The mean square radius and kinetic energy of a quark pair in the Cornell potential, for l = 1

One particle moves in the 3D continuum with H = −½∇² + V, where V = −1/r + r. Its lowest state with angular momentum l = 1 is ψ, with energy E₀. Enclose the mean square radius ⟨r²⟩ and the kinetic energy ⟨T⟩, using trial functions that are r exp(−κr) times a polynomial of n terms. Bounds are rounded outwards. Widths are taken from the printed bounds; other table entries, intermediate steps and diagnostics use unrounded values.

The bound τ is rounded up, except where it multiplies another number. The table's energies E and the margin after “within” are rounded up too.

As r is convex in 1/r, it lies above its tangent at r = 2, 4 − 4/r. So V ≥ 4 − 5/r, and the second l = 1 level is at least β = 4 − 5²/18 = 47/18 ≈ 2.611.

Take the radial trial function φ = (1 + 2r)g, with g = r exp(−2r). Averages over the density g²r² are [rᵏ] = (k + 4)!/(24×4ᵏ). Hφ = hg, with h = −1/r + 8 − 3r + 2r². The squared norm is 1 + 5 + 15/2 = 27/2, while [(1 + 2r)h] = −1 + 6 + 65/4 − 15/2 + 105/8 = 215/8 = 26.875 and [h²] = 4/3 − 16 + 70 − 65 + 615/8 − 315/8 + 105/4 = 649/12 ≈ 54.0833. So E ≈ 1.9907, which before rounding leaves the variance σ² ≈ 0.043124. By Temple and Eckart, φ's angle to ψ has tan θ ≤ τ = σ/(β − E) = 0.20766/0.62037 ≈ 0.335.

A small angle alone does not bound an unbounded A. But expanding ⟨ψ|A|φ⟩ about either state shows that their means differ by at most τ(Δ + Δ_ψ), where Δ and Δ_ψ are the standard deviations of A in φ and ψ. For A = r², φ has ⟨A⟩ = 55/18 ≈ 3.056 and ⟨A²⟩ = 2275/144, so Δ = 2.542. The gap limits ψ's spread: Aψ's excited part has the energy ½⟨A′²⟩, so Δ_ψ² ≤ ⟨A′²⟩/(2(β − E)) = 3.224⟨r²⟩. The unknown X = ⟨r²⟩ then obeys X ≤ 3.906 + 0.6010√X, so X ≤ 5.289. From below, A ≥ 0 is enough (Weinhold): ⟨A⟩ ≥ ⟨ψ|A|φ⟩²/3.056 ≥ (3.056 − 0.3347×2.542)²/(3.056(1 + τ²)) ≈ 1.430.

Take A = T. For l = 1, the kinetic energy T obeys T/2 − 1/r ≥ −1/4, so T ≤ 2(H + 1/4). The error δ = φ − ψ cos θ has ‖δ‖² ≤ τ²/(1 + τ²) = 0.101 and, by Temple, ⟨δ|H − E₀|δ⟩ = E − E₀ ≤ σ²/(β − E) = 0.06952. So ⟨δ|T|δ⟩ ≤ 2(0.0695 + 0.101×2.241) ≈ 0.60. In φ, ⟨A⟩ = 10/9 ≈ 1.111, and since √⟨A⟩ is a norm, cos θ √⟨A⟩ in ψ is within 0.769 of 1.054. That gives [0.08, 3.70].

Each row takes the round κ with the least τ, in a range set by a numerical estimate of ⟨r⟩, with round coefficients up to n = 2 and Ritz vectors beyond, all evaluated in exact rationals. The times leave out the search:
n | κ | ms | E | σ | τ | ⟨r²⟩ in φ | in ψ | ⟨T⟩ in φ | in ψ
1 | 7/5 | 0.3 | 2.06572 | 0.517 | 0.948 | 3.827 | [0.0, 14.0] | 0.9800 | [0.0, 14.6]
2 | 2 | 0.4 | 1.99075 | 0.208 | 0.335 | 3.056 | [1.43, 5.29] | 1.111 | [0.08, 3.70]
3 | 5/2 | 2 | 1.97701 | 0.0923 | 0.146 | 2.861 | [2.20, 3.68] | 1.139 | [0.52, 2.04]
4 | 3 | 1 | 1.97447 | 0.0532 | 0.0836 | 2.784 | [2.43, 3.23] | 1.154 | [0.76, 1.64]
6 | 9/4 | 2 | 1.97423 | 0.00775 | 0.0122 | 2.773 | [2.72, 2.84] | 1.155 | [1.09, 1.22]
8 | 7/2 | 4 | 1.97422 | 0.000989 | 0.00156 | 2.773 | [2.766, 2.781] | 1.155 | [1.147, 1.164]
12 | 3 | 9 | 1.97422 | 1.24×10⁻⁵ | 1.95×10⁻⁵ | 2.77301 | [2.77292, 2.77311] | 1.15537 | [1.15527, 1.15548]

The last intervals are 0.0069% and 0.018% of their middles wide. Finite differences (uncertified) give ⟨r²⟩ = 2.773 and ⟨T⟩ = 1.155, and the rest of the spectrum from 3.34, so β keeps 47% of the gap. The worked φ's true tan θ is 0.089, against 0.34. For ⟨r²⟩, the true Δ_ψ is 2.01, against the last row's bound of 2.96.